Choosing operators to bound an observable: 6 electrons in 5 orbitals of cis-diazene with its N2–N3 bond stretched to 1.80 Å

cis-diazene (H₂N₂, SMILES [H]/N=N\[H], with its heavy atoms numbered from the left), with its N2–N3 bond stretched from 1.20 to 1.80 Å. Bond lengths in Å: N3–H4 1.04. We keep 6 electrons in 5 localized RHF/6-31G* orbitals, and freeze the other 10. Filled in the mean field: 1 = σ(N3–H4), 2 = sp(N3), 3 = π(N2–N3). Empty: 4 = π*(N2–N3), 5 = σ*(N3–H4).

Let a_p and b_p remove an up and a down electron from orbital p, and E_pq = a_p†a_q + b_p†b_q. Then H = Σ h_pq E_pq + ½ Σ (pq|rs) (E_pq E_rs − δ_qr E_ps) is defined by these rounded integrals, with h_pq = h_qp and (pq|rs) = (qp|rs) = (rs|pq). Any others are set to zero. That can drop small repulsion integrals, apart from their mean field, which we add to h. With that and the rounding, this H is only a model of the active space. Energies are in millihartree.
h11 = −3402, h22 = −3300, h33 = −2404, h44 = −2429, h55 = −2308, h12 = −273, h15 = −469, h25 = −7, h34 = 623
(11|11) = 777, (11|22) = 501, (11|33) = 393, (11|44) = 420, (11|55) = 674, (22|22) = 787, (22|33) = 431, (22|44) = 470, (22|55) = 484, (33|33) = 447, (33|44) = 474, (33|55) = 359, (44|44) = 519, (44|55) = 384, (55|55) = 652
(12|12) = 18, (13|13) = 23, (14|14) = 27, (15|15) = 169, (23|23) = 43, (24|24) = 54, (25|25) = 37, (34|34) = 198, (35|35) = 11, (45|45) = 15
(11|12) = 29, (11|15) = 64, (11|25) = 48, (11|34) = −162, (22|12) = 7, (22|15) = 139, (22|25) = −44, (22|34) = −186, (33|12) = 11, (33|15) = 79, (33|25) = −8, (44|12) = 15, (44|15) = 96, (44|25) = −6, (55|12) = 14, (55|15) = 10, (55|25) = 38, (55|34) = −141
(12|15) = 21, (12|25) = 19, (12|34) = −16, (13|14) = −25, (13|23) = 18, (13|24) = −20, (13|35) = 12, (13|45) = −15, (14|23) = −19, (14|24) = 22, (14|35) = −14, (14|45) = 17, (15|25) = −14, (15|34) = −57, (23|24) = −48, (23|35) = 8, (23|45) = −11, (24|35) = −10, (24|45) = 13, (25|34) = −6, (35|45) = −12

E₀ is the lowest energy of this finite-basis H for 6 electrons with total spin 0. ⟨H⟩ is linear in the moments γ_pq = ⟨E_pq⟩ and Γ(pq|rs) = ⟨E_pq E_rs⟩ − δ_qr γ_ps, the spin-free one- and two-electron reduced density matrices (RDMs). As H is real, we can take the state to be real, with γ_pq = γ_qp and Γ(pq|rs) = Γ(rs|pq) = Γ(qp|sr). Minimizing ⟨H⟩ over all values of the moments that meet a chosen set of necessary conditions is a semidefinite program, and gives a lower bound (the variational 2-RDM method, or bootstrap).

Our operators are the excitations E_pq, the triplet excitations M_pq = √6 b_p†a_q, the singlet pairs S_pq = b_q a_p + b_p a_q, the triplet pairs T_pq = √6 a_q a_p, the hole pairs S† and T†, and c_p = √2 a_p and c†. The square roots only clear fractions. Averaging a state over all directions of its spin leaves γ and Γ unchanged, so we always do so, for trial states too. Then γ and Γ determine the averages of our operators' products. Normal ordering gives
⟨E_pq†E_rs⟩ = δ_pr γ_qs + Γ(qp|rs)
⟨M_pq†M_rs⟩ = 3δ_pr γ_qs − Γ(qp|rs) − 2Γ(qs|rp)
⟨S_pq†S_rs⟩ = Γ(pr|qs) + Γ(ps|qr)
⟨T_pq†T_rs⟩ = Γ(pr|qs) − Γ(ps|qr)
For holes, add 2δ_pq w_rs + 2δ_rs w_pq − δ_ps w_rq − δ_rq w_ps to each Γ(pq|rs), where w = δ − γ.

The N-representability conditions that we impose are:
- Sum rules, two for the number of electrons and one for the total spin: Σ γ_pp = 6, Σ_r Γ(pq|rr) = 5γ_pq and Σ_r Γ(pr|rq) = −γ_pq.
- Box bounds: 0 ≤ γ_pp ≤ 2, 0 ≤ Γ(pp|qq) ≤ 4, and any other γ is within ±1 and Γ within ±2.
- ⟨A†A⟩ ≥ 0 for each single operator A above.
- The square O†O has ⟨O†O⟩ ≥ 0 for every real combination O of the operators in a chosen basis, so that their moment matrix ⟨A†B⟩ is positive semidefinite. It has a block for each type of operator, and the constant 1 counts as type E. Complete blocks give the P (S, T), Q (S†, T†) and G (E, M) conditions.

This H is small enough to diagonalize, so we do that first. To make a trial state, we take the main kets of the exact lowest state, and optimize and round their amplitudes. This trial state, which we don't normalize, gives an upper bound. In its kets, pq creates the singlet pair a_p†b_q† + a_q†b_p†, and pp creates a_p†b_p†.
ψ = 200|11 22 33⟩ − 107|11 22 44⟩ − 19|22 33 55⟩ + 11|22 44 55⟩ − 6|13 22 45⟩ − 5|11 33 44⟩ − 5|12 33 55⟩ − 4|11 33 55⟩ + 2|11 44 55⟩ + 2|12 44 55⟩ + 2|15 22 44⟩ + |11 24 35⟩
Its energy is U ≈ −11197.988, and its correlation energy, counted from its first ket, is 129. The orbitals hold 1.98, 2.00, 1.55, 0.45 and 0.02 electrons. By the gap we mean U minus the lower bound, and by a gain or loss a rise or fall of the lower bound. We also solve with complete blocks beforehand, and use that bound and E₀ to judge our progress and decide when to stop.

We want to bound X = γ15 in the lowest state with this number and spin. It is the density matrix's element between orbitals 1 and 5, and is −0.007 in ψ. That lowest state has ⟨H⟩ ≤ U, so we add that to the conditions, and find the least and the greatest X that they allow. We start from 47 operators, add 5 by a greedy search for the energy's bound, and drop 15 that add little to it. That gives this basis:
Block E: 1, E11, E15, E25, E33, E34, E43, E44, E51, E55
Block M: M11, M12, M15, M25, M33, M34, M43, M44, M51, M55
Block S: S11, S22, S33, S34, S44, S55
Block S†: all but S13†, S14†, S23†, S24†, S35† and S45†
Block T†: T15†, T34†

We first find the interval that complete blocks allow, so that we can stop if ours gets nearly as narrow. At each step we look for single operators or groups of up to three that would rule out the solution at either end, and shortlist them by cheap estimates that use ψ. We try each candidate by solving for both ends again, and keep the one that narrows the interval most per operator. Those that we show or work through are picked afterwards: the winner, the best for each end and for the energy, and a sample that favours the better ones. We give each with the lowest eigenvalue that its block would have at each end's solution, and with what it would gain for the energy's own lower bound. The ends are rounded outwards, and their rises and falls follow from the rounded ends. Choices are made before rounding, and ties or very near ties are broken arbitrarily. Gains, losses and computed bounds follow from the rounded gaps, so a very small gain or loss shows as zero. Moments, matrix entries, weights and other diagnostics are each rounded from unrounded values, so they can disagree in the last digits, or show as zero when small. Numbers are computed in floating point unless they are called proved. Proved bounds are also rounded outwards, and the proof rounds U up. By the minimizer we mean the optimal moments, taken near their analytic centre if they aren't unique.

Step 1. Now −0.418 ≤ X ≤ 0.387, and the gap is 88.0. We try 14 candidates, and show 6.
The solution with the least X has Γ(12|34) = 2 (0.00 in ψ; coefficient −32 in ⟨H⟩, counting every term with this moment). For A = S13† and B = S24†,
⟨A†A⟩ = 2 − γ11 − γ33 + Γ(11|33) + Γ(13|31) = 0
⟨A†B⟩ = Γ(12|34) + Γ(14|32) = 1.58, ⟨B†B⟩ = 2 − γ22 − γ44 + Γ(22|44) + Γ(24|42) = 0.01
So O = A − B has ⟨O†O⟩ = −3.2, against 0.01 in ψ.
add | eigenvalue at the least X | at the greatest | rise of the least X | fall of the greatest | gain for the energy
E12 | −3.6 | −3.6 | 0.154 | 0.171 | 56.9
E21 | −3.7 | −3.6 | 0.158 | 0.172 | 58.2
M14, M23 | −3.5 | −3.4 | 0.069 | 0.072 | 27.2
M52 | −0.23 | −0.20 | 0.036 | 0.036 | 1.3
S25 | −0.039 | −0.020 | 0.001 | 0.002 | 0.0
S13†, S24† | −1.6 | −1.5 | 0.085 | 0.088 | 29.2
We keep E21, which moves an electron from σ(N3–H4) to sp(N3).

Step 2. Now −0.260 ≤ X ≤ 0.215, and the gap is 29.81. We try 15 candidates, and show 8.
The solution with the least X has Γ(14|32) = 0.46 (0.00 in ψ; coefficient −38 in ⟨H⟩), γ11 = 1.93, γ44 = 0.47, Γ(11|22) = 3.85, Γ(12|21) = −1.93, Γ(12|34) = −0.02, Γ(33|44) = 0.03 and Γ(34|43) = −0.01. For O = M21 + 0.5 M34,
⟨O†O⟩ = [3γ11 − 2Γ(11|22) − Γ(12|21)] + 0.25[3γ44 − 2Γ(33|44) − Γ(34|43)] − [Γ(12|34) + 2Γ(14|32)] = 0.02 + 0.34 − 0.90 = −0.54, against 0.34 in ψ.
add | at the least | at the greatest | rise | fall | energy
E23, E41, E45 | −2.5 | −2.6 | 0.031 | 0.034 | 7.71
M21 | −0.63 | −0.50 | 0.058 | 0.047 | 7.70
M24, M35 | −2.0 | −1.9 | 0.016 | 0.016 | 3.95
M52 | −0.10 | −0.078 | 0.029 | 0.024 | 1.26
S12 | −0.00073 | −0.022 | 0.000 | 0.003 | 0.69
S15 | −0.051 | −0.0023 | 0.002 | 0.000 | 0.15
S25 | −0.041 | −0.029 | 0.002 | 0.002 | 0.04
T12, T25, T34 | −4.5 | −5.0 | 0.030 | 0.033 | 7.41
We keep M21, which moves an electron from σ(N3–H4) to sp(N3) and flips its spin.

Step 3. Now −0.202 ≤ X ≤ 0.168, and the gap is 22.11. We try 14 candidates, and show 9.
The solution with the greatest X has Γ(23|54) = 2 (0.00 in ψ; coefficient −22 in ⟨H⟩) and Γ(24|53) = −2.00 (0.00 in ψ; coefficient −20 in ⟨H⟩). For A = T25† and B = T34†,
⟨A†A⟩ = 6 − 3γ22 − 3γ55 + Γ(22|55) − Γ(25|52) = 0.04
⟨A†B⟩ = Γ(23|54) − Γ(24|53) = 4.00, ⟨B†B⟩ = 6 − 3γ33 − 3γ44 + Γ(33|44) − Γ(34|43) = 0
So O = A − B has ⟨O†O⟩ = −8.0, against 0.01 in ψ.
add | at the least | at the greatest | rise | fall | energy
E12 | −0.017 | −0.0066 | 0.004 | 0.007 | 0.82
E24, E31, E35 | −2.7 | −2.7 | 0.036 | 0.036 | 7.70
M24, M31, M35 | −2.4 | −2.6 | 0.034 | 0.035 | 7.33
S15 | −0.015 | −0.0091 | 0.000 | 0.001 | 0.02
S25 | −0.027 | −0.054 | 0.002 | 0.003 | 0.17
T12, T25, T34 | −4.5 | −4.9 | 0.033 | 0.034 | 7.15
T25, T34 | −3.9 | −3.9 | 0.017 | 0.018 | 3.92
T25† | −4.0 | −4.0 | 0.017 | 0.018 | 3.99
T12† | −4.0 | −4.0 | 0.017 | 0.018 | 3.99
We keep T25†, which puts a triplet pair into sp(N3) and σ*(N3–H4).

Step 4. Now −0.185 ≤ X ≤ 0.150, and the gap is 18.12. We try 12 candidates, and show 9.
The solution with the greatest X has Γ(13|24) = 2 (0.00 in ψ; coefficient −40 in ⟨H⟩) and Γ(14|23) = −1.99 (0.00 in ψ; coefficient −38 in ⟨H⟩). For A = T12† and B = T34†,
⟨A†A⟩ = 6 − 3γ11 − 3γ22 + Γ(11|22) − Γ(12|21) = 0.06
⟨A†B⟩ = Γ(13|24) − Γ(14|23) = 3.99, ⟨B†B⟩ = 6 − 3γ33 − 3γ44 + Γ(33|44) − Γ(34|43) = 0
So O = A − B has ⟨O†O⟩ = −7.9, against less than 0.01 in ψ.
add | at the least | at the greatest | rise | fall | energy
E14, E32 | −1.8 | −1.8 | 0.019 | 0.018 | 3.76
E24, E31 | −1.8 | −1.8 | 0.018 | 0.018 | 3.72
E52 | −0.015 | −0.013 | 0.008 | 0.011 | 2.71
M24, M31 | −1.4 | −1.4 | 0.017 | 0.017 | 3.39
S12 | −0.019 | −0.023 | 0.006 | 0.005 | 1.97
S15 | −0.016 | −0.0078 | 0.001 | 0.001 | 0.02
S25 | −0.029 | −0.055 | 0.003 | 0.002 | 0.18
T12, T34 | −2.0 | −1.9 | 0.016 | 0.016 | 3.17
T12† | −4.0 | −4.0 | 0.020 | 0.020 | 3.99
We keep T12†, which puts a triplet pair into σ(N3–H4) and sp(N3).

Step 5. Now −0.165 ≤ X ≤ 0.130, and the gap is 14.13. We try 12 candidates, and show 8.
The solution with the greatest X has Γ(13|45) = 0.130 (0.06 in ψ; coefficient −30 in ⟨H⟩), Γ(45|54) = −0.036 (−0.003 in ψ; coefficient 15 in ⟨H⟩), γ11 = 1.96, γ55 = 0.038 and Γ(13|31) = −1.53. For O = E45 − 0.3 E31,
⟨O†O⟩ = [γ55 + Γ(45|54)] + 0.09[γ11 + Γ(13|31)] − 0.6Γ(13|45) = 0.002 + 0.039 − 0.078 = −0.037, against 0.027 in ψ.
add | at the least | at the greatest | rise | fall | energy
E12 | −0.018 | −0.0057 | 0.005 | 0.008 | 0.82
E31, E45 | −0.0028 | −0.035 | 0.000 | 0.003 | 0.81
E52 | −0.015 | −0.014 | 0.010 | 0.013 | 2.71
M24, M45 | −0.087 | −0.18 | 0.000 | 0.001 | 0.12
M52 | −0.028 | −0.050 | 0.006 | 0.015 | 2.09
S12 | −0.020 | −0.025 | 0.007 | 0.006 | 1.97
S25 | −0.032 | −0.057 | 0.003 | 0.002 | 0.18
T13†, T23† | −0.087 | −0.012 | 0.001 | 0.000 | 0.10
We keep E52, which moves an electron from sp(N3) to σ*(N3–H4).

Step 6. Now −0.155 ≤ X ≤ 0.117, and the gap is 11.42. We try 11 candidates, and show 8.
The solution with the greatest X has Γ(13|45) = 0.116 (0.06 in ψ; coefficient −30 in ⟨H⟩), Γ(45|54) = −0.035 (−0.003 in ψ; coefficient 15 in ⟨H⟩), γ11 = 1.97, γ55 = 0.035 and Γ(13|31) = −1.54. For O = E45 − 0.3 E31,
⟨O†O⟩ = [γ55 + Γ(45|54)] + 0.09[γ11 + Γ(13|31)] − 0.6Γ(13|45) = 0.000 + 0.039 − 0.070 = −0.031, against 0.027 in ψ.
add | at the least | at the greatest | rise | fall | energy
E12 | −0.0042 | −0.011 | 0.003 | 0.002 | 0.42
E31, E45 | −0.0015 | −0.030 | 0.000 | 0.003 | 0.48
M14, M24, M45 | −0.087 | −0.15 | 0.000 | 0.001 | 0.20
M52 | −0.013 | −0.035 | 0.002 | 0.010 | 0.62
S12 | −0.0087 | −0.011 | 0.003 | 0.002 | 0.51
S13, S23, S45 | −0.036 | −0.020 | 0.002 | 0.002 | 0.38
S23†, S24† | −0.041 | −0.051 | 0.006 | 0.010 | 1.52
S23†, S24†, S45† | −0.068 | −0.071 | 0.013 | 0.015 | 2.30
We keep M52, which moves an electron from sp(N3) to σ*(N3–H4) and flips its spin.

Step 7. Now −0.153 ≤ X ≤ 0.107, and the gap is 10.80. We try 11 candidates, and show 8.
The solution with the greatest X has Γ(24|54) = −0.030 (0.000 in ψ; coefficient 26 in ⟨H⟩) and Γ(44|55) = 0.06 (0.01 in ψ). For A = M45, B = M24 and C = M14,
⟨A†A⟩ = 3γ55 − 2Γ(44|55) − Γ(45|54) = 0.01
⟨A†B⟩ = −3Γ(24|54) = 0.09, ⟨B†B⟩ = 3γ44 − 2Γ(22|44) − Γ(24|42) = 0.04
⟨A†C⟩ = −3Γ(14|54) = 0.06, ⟨B†C⟩ = −2Γ(12|44) − Γ(14|42) = −0.05, ⟨C†C⟩ = 3γ44 − 2Γ(11|44) − Γ(14|41) = 0.09
So O = A − 0.9B − 0.6C has ⟨O†O⟩ = −0.21, against 0.056 in ψ.
add | at the least | at the greatest | rise | fall | energy
E12 | −0.0056 | −0.0047 | 0.001 | 0.002 | 0.34
E31, E32, E45 | −0.029 | −0.039 | 0.003 | 0.005 | 1.12
M14, M24, M45 | −0.050 | −0.10 | 0.000 | 0.001 | 0.11
S12 | −0.0075 | −0.0064 | 0.002 | 0.001 | 0.30
S25 | −0.015 | −0.018 | 0.001 | 0.001 | 0.10
S13†, S23†, S45† | −0.066 | −0.057 | 0.005 | 0.004 | 0.82
S23†, S24† | −0.037 | −0.039 | 0.006 | 0.008 | 1.27
S23†, S24†, S45† | −0.068 | −0.057 | 0.014 | 0.012 | 2.20
We keep S23†, S24† and S45†.

Step 8. Now −0.139 ≤ X ≤ 0.095, and the gap is 8.60. We try 15 candidates, and show 5.
The solution with the greatest X has Γ(15|55) = −0.011 (0.001 in ψ; coefficient 20 in ⟨H⟩) and Γ(35|35) = −0.05 (0.00 in ψ; coefficient 11 in ⟨H⟩). For A = S15, B = S55, C = S44 and D = S33,
⟨A†A⟩ = Γ(11|55) + Γ(15|51) = 0.0117
⟨A†B⟩ = 2Γ(15|55) = −0.0211, ⟨B†B⟩ = 2Γ(55|55) = 0.0528
⟨A†C⟩ = 2Γ(14|54) = −0.0183, ⟨B†C⟩ = 2Γ(45|45) = 0.0409, ⟨C†C⟩ = 2Γ(44|44) = 0.871
⟨A†D⟩ = 2Γ(13|53) = 0.0122, ⟨B†D⟩ = 2Γ(35|35) = −0.097, ⟨C†D⟩ = 2Γ(34|34) = −1.606, ⟨D†D⟩ = 2Γ(33|33) = 3.128
So O = A + 0.5B + 0.33C + 0.18D has ⟨O†O⟩ = −0.0024, against 0.017 in ψ.
add | at the least | at the greatest | rise | fall | energy
S15 | −0.0018 | −0.0046 | 0.000 | 0.001 | 0.00
S25 | −0.027 | −0.014 | 0.001 | 0.001 | 0.09
S13† | −0.033 | −0.017 | 0.003 | 0.001 | 0.24
S13†, S14† | −0.047 | −0.030 | 0.020 | 0.018 | 2.54
S35† | −0.0019 | −0.00033 | 0.001 | 0.001 | 0.02
We keep S13† and S14†.

Step 9. Now −0.119 ≤ X ≤ 0.077, and the gap is 6.06. We try 11 candidates, and show 9.
The solution with the greatest X has Γ(11|44) = 0.83 (0.88 in ψ) and Γ(22|44) = 0.859 (0.893 in ψ). For A = S14†, B = S24† and C = S35†,
⟨A†A⟩ = 2 − γ11 − γ44 + Γ(11|44) + Γ(14|41) = 0.011
⟨A†B⟩ = −γ12 + Γ(12|44) + Γ(14|42) = −0.0083, ⟨B†B⟩ = 2 − γ22 − γ44 + Γ(22|44) + Γ(24|42) = 0.008
⟨A†C⟩ = Γ(13|45) + Γ(15|43) = 0.048, ⟨B†C⟩ = Γ(23|45) + Γ(25|43) = 0.024, ⟨C†C⟩ = 2 − γ33 − γ55 + Γ(33|55) + Γ(35|53) = 0.41
So O = A + B − 0.2C has ⟨O†O⟩ = −0.010, against 0.013 in ψ.
add | at the least | at the greatest | rise | fall | energy
E12 | −0.0030 | −0.0031 | 0.006 | 0.004 | 0.64
E14, E24, E45 | −0.032 | −0.031 | 0.002 | 0.001 | 0.26
E24, E31, E45 | −0.038 | −0.041 | 0.001 | 0.002 | 0.29
E31, E35, E45 | −0.0088 | −0.020 | 0.000 | 0.003 | 0.37
M24, M41, M45 | −0.11 | −0.10 | 0.001 | 0.001 | 0.17
S12 | −0.0053 | −0.0049 | 0.001 | 0.000 | 0.14
S15 | −0.019 | −0.0053 | 0.000 | 0.000 | 0.04
S25 | −0.032 | −0.031 | 0.002 | 0.001 | 0.17
S35† | −0.0083 | −0.0070 | 0.003 | 0.004 | 0.44
We keep E12, which moves an electron from sp(N3) to σ(N3–H4).

Step 10. Now −0.113 ≤ X ≤ 0.073, and the gap is 5.42. We try 11 candidates, and show 8.
The solution with the greatest X has Γ(11|44) = 0.82 (0.88 in ψ) and Γ(22|44) = 0.85 (0.89 in ψ). For A = S14†, B = S24† and C = S35†,
⟨A†A⟩ = 2 − γ11 − γ44 + Γ(11|44) + Γ(14|41) = 0.008
⟨A†B⟩ = −γ12 + Γ(12|44) + Γ(14|42) = −0.0053, ⟨B†B⟩ = 2 − γ22 − γ44 + Γ(22|44) + Γ(24|42) = 0.004
⟨A†C⟩ = Γ(13|45) + Γ(15|43) = 0.048, ⟨B†C⟩ = Γ(23|45) + Γ(25|43) = 0.024, ⟨C†C⟩ = 2 − γ33 − γ55 + Γ(33|55) + Γ(35|53) = 0.40
So O = A + B − 0.2C has ⟨O†O⟩ = −0.011, against 0.013 in ψ.
add | at the least | at the greatest | rise | fall | energy
E13, E54 | −0.0045 | −0.013 | 0.000 | 0.001 | 0.09
E24, E31, E45 | −0.038 | −0.040 | 0.001 | 0.003 | 0.26
M24, M41, M45 | −0.10 | −0.093 | 0.001 | 0.002 | 0.16
M24, M45 | −0.095 | −0.091 | 0.001 | 0.001 | 0.15
S12 | −0.0027 | −0.0025 | 0.000 | 0.001 | 0.05
S15 | −0.020 | −0.012 | 0.000 | 0.000 | 0.04
S35† | −0.0076 | −0.0069 | 0.003 | 0.005 | 0.43
T14†, T24†, T35† | −0.018 | −0.025 | 0.002 | 0.002 | 0.27
We keep S35†, which puts a singlet pair into π(N2–N3) and σ*(N3–H4).

Step 11. Now −0.110 ≤ X ≤ 0.068, and the gap is 4.99. We try 8 candidates.
The solution with the greatest X has Γ(45|54) = −0.023 (−0.003 in ψ; coefficient 15 in ⟨H⟩), Γ(13|45) = 0.085 (0.058 in ψ; coefficient −30 in ⟨H⟩), γ11 = 1.97, γ55 = 0.027 and Γ(13|31) = −1.57. For O = E45 − 0.2 E31,
⟨O†O⟩ = [γ55 + Γ(45|54)] + 0.04[γ11 + Γ(13|31)] − 0.4Γ(13|45) = 0.0040 + 0.0160 − 0.0340 = −0.0140, against 0.017 in ψ.
add | at the least | at the greatest | rise | fall | energy
E14, E24, E45 | −0.039 | −0.043 | 0.005 | 0.005 | 0.60
E24, E31, E45 | −0.040 | −0.039 | 0.003 | 0.003 | 0.39
E31, E45 | −0.010 | −0.013 | 0.000 | 0.001 | 0.13
S25 | −0.032 | −0.032 | 0.002 | 0.002 | 0.24
M14, M24, M45 | −0.12 | −0.13 | 0.006 | 0.006 | 0.66
M24, M45 | −0.10 | −0.092 | 0.002 | 0.002 | 0.26
S12 | −0.0026 | −0.0024 | 0.001 | 0.000 | 0.04
S15 | −0.041 | −0.041 | 0.002 | 0.002 | 0.20
We keep S25, which takes a singlet pair from sp(N3) and σ*(N3–H4).

Step 12. Now −0.108 ≤ X ≤ 0.066, and the gap is 4.75. We try 7 candidates.
The solution with the greatest X has Γ(14|54) = −0.052 (0.00 in ψ; coefficient 34 in ⟨H⟩), Γ(45|54) = −0.025 (−0.003 in ψ; coefficient 15 in ⟨H⟩), γ11 = 1.97, γ44 = 0.43, γ55 = 0.027, Γ(13|14) = 0.00, Γ(13|31) = −1.57, Γ(13|45) = 0.08 and Γ(14|41) = −0.40. For O = E45 + 0.7 E14 − 0.2 E31,
⟨O†O⟩ = [γ55 + Γ(45|54)] + 0.49[γ44 + Γ(14|41)] + 0.04[γ11 + Γ(13|31)] + 1.4Γ(14|54) − 0.4Γ(13|45) − 0.28Γ(13|14) = 0.002 + 0.015 + 0.016 − 0.073 − 0.032 + 0.000 = −0.072, against 0.020 in ψ.
add | at the least | at the greatest | rise | fall | energy
E14, E31, E45 | −0.042 | −0.049 | 0.005 | 0.006 | 0.61
E14, E45 | −0.031 | −0.039 | 0.003 | 0.003 | 0.35
E31, E45 | −0.010 | −0.015 | 0.001 | 0.001 | 0.10
M14, M45 | −0.10 | −0.12 | 0.003 | 0.003 | 0.37
M14, M45, M54 | −0.11 | −0.13 | 0.004 | 0.004 | 0.40
S12 | −0.0032 | −0.0022 | 0.001 | 0.000 | 0.04
S15 | −0.060 | −0.061 | 0.006 | 0.005 | 0.59
We keep S15, which takes a singlet pair from σ(N3–H4) and σ*(N3–H4).

We have added 15 operators. We stop here, because our limited search finds no candidate that gains much per operator, though a wider one might. A greedy search for the energy's bound, in which we allow larger groups, would have added the same ones.
basis | least X | greatest X | energy's gap
chosen for X | −0.102 | 0.061 | 4.16
complete | −0.092 | 0.051 | 3.22

For a proof, we bound H + fX from below with our basis, where 1/|f| is about the multiplier of the energy condition at each end. The certificates, rounded to rational numbers and verified in exact arithmetic, prove that in every state with this number and spin:
⟨H⟩ + 100X ≥ −11208.11, so ⟨H⟩ ≤ −11197.98 gives X ≥ −0.102.
⟨H⟩ − 100X ≥ −11204.07, so ⟨H⟩ ≤ −11197.98 gives X ≤ 0.061.
So we have proved −0.102 ≤ X ≤ 0.061 in the lowest state of this H with this number and spin. The exact state from our earlier diagonalization has X ≈ −0.020.